Temple's bound with a proved gap for a 16-site piece of the square lattice in the Hubbard model

The sites, with one orbital each, lie on a square grid:

 1   2   3
 4       5   6   7
 8   9  10  11  12
    13  14
    15  16

The 20 nearest-neighbour bonds are 1–2–3, 5–6–7, 8–9–10–11–12, 13–14, 15–16, 1–4, 3–5, 4–8, 5–10, 6–11, 7–12, 9–13, 10–14, 13–15 and 14–16. The Hamiltonian is H = −t Σ hᵢⱼ + U Σ nᵢ↑nᵢ↓, where hᵢⱼ = Σσ (c†ᵢσ cⱼσ + h.c.) hops along a bond. Here t = 1 and U = 3, so energies are in units of t.

With three electrons and total spin 1/2, this finite lattice model has 1,360 multiplets, with energies E₀ ≤ E₁ ≤ …. We bound E₀ from both sides, using only products of the Hamiltonian with vectors.

Bounds are rounded outwards: lower ones (including Temple's ρ) down, and upper ones (the mean energies) up. Differences and percentages come from the printed numbers.

Temple's inequality says that a state with mean energy m and variance σ² gives E₀ ≥ m − σ²/(ρ − m), provided that m < ρ ≤ E₁. It follows from ⟨(H − E₀)(H − ρ)⟩ ≥ 0. A Ritz value for E₁ is an upper bound, so it can't serve as ρ. But the repulsion is positive, so no level Eⱼ falls as U grows, and at U = 0 all are known. The one-electron levels are ±2.8058, ±2.1889, ±1.8056, ±1.4142, ±1.2267, ±0.6020, ±0.4569 and 0 (twice). Listing their occupations from the lowest up, the free doublets begin:

level | occupations | energy
E₀ | 21 | −7.8005
E₁ | 201 | −7.4172
E₂ | 12 | −7.1836
E₃ | 2001 | −7.0258
E₄ | 20001 | −6.8383
E₅–E₆ | 111 | −6.8003

The free E₁ gives ρ = −7.418, but at U = 3 the best trial state has m = −7.435867, which leaves little room. So start from E₂ ≥ −7.184 and raise U in steps, with the start and the steps planned from the numerical low spectrum up to the final U. Eⱼ ≥ x means that at most j levels lie below x, so finding i of them in a window under x leaves at most j − i below the window, there and at all larger U. Residuals verify each value to 10⁻⁴ (<0.01 s in all, without the planning).

U | known | eigenvalues found below that | conclusion
2.8 | E₂ ≥ −7.184 | −7.1912 | E₁ ≥ −7.192

So ρ = −7.192 is valid at U = 3. The trial states are Lanczos vectors grown from the free ground doublet, which has Σ⟨nᵢ↑nᵢ↓⟩ = 0.000005 + 2×0.00004 + 2×0.0007 + 2×0.0168 + 2×0.0208 + 2×0.0035 + 0.0485 + 2×0.0235 + 2×0.0036 ≈ 0.1864, and so m ≈ −7.8005 + 3×0.1864. The tridiagonal matrix begins with −7.24, 1.10, −0.71, −1.38, −0.38 on its diagonal and 1.17, 2.70, 2.84, 2.98 beside it. Lehmann's bound is Temple's for the vector of the same Krylov space that makes it highest. Widths are shares of the 0.195 that m gains in all.

Lanczos steps | m ≥ E₀ | σ² | ρ − m | Temple | width | Lehmann | width
0 | −7.2408 | 1.366 | 0.0488 | −35.3 | 14389% | −35.3 | 14389%
1 | −7.401 | 0.135 | 0.209 | −8.05 | 333% | −8.00 | 307%
2 | −7.424 | 0.0313 | 0.232 | −7.56 | 70% | −7.54 | 59%
3 | −7.431 | 0.0126 | 0.239 | −7.484 | 27% | −7.466 | 18%
4 | −7.4335 | 0.00568 | 0.2415 | −7.458 | 13% | −7.448 | 7.4%
6 | −7.43524 | 0.00172 | 0.24324 | −7.4424 | 3.7% | −7.4384 | 1.6%
8 | −7.43576 | 0.000416 | 0.24376 | −7.4375 | 0.89% | −7.43653 | 0.39%
10 | −7.43585 | 0.000061 | 0.24385 | −7.43611 | 0.13% | −7.43600 | 0.077%
12 | −7.435867 | 0.0000059 | 0.243867 | −7.435892 | 0.013% | −7.435884 | 0.0087%

Taking E₀ ≈ −7.435867, after two steps the upper bound is off by 0.012 and Temple's by 0.12. The inequality allows the admixed states to sit at ρ, 0.244 above E₀, while their typical excitation energy σ²/(m − E₀) is 0.0313/0.012 ≈ 2.6. The numerical E₁ ≈ −7.182 in place of ρ would narrow Temple's last bracket by a factor of 1.04. Temple's last bound is −7.435892, and Lehmann's best gives −7.435884 ≤ E₀ ≤ −7.435867. This doublet is nondegenerate, with the next at least 0.243867 higher.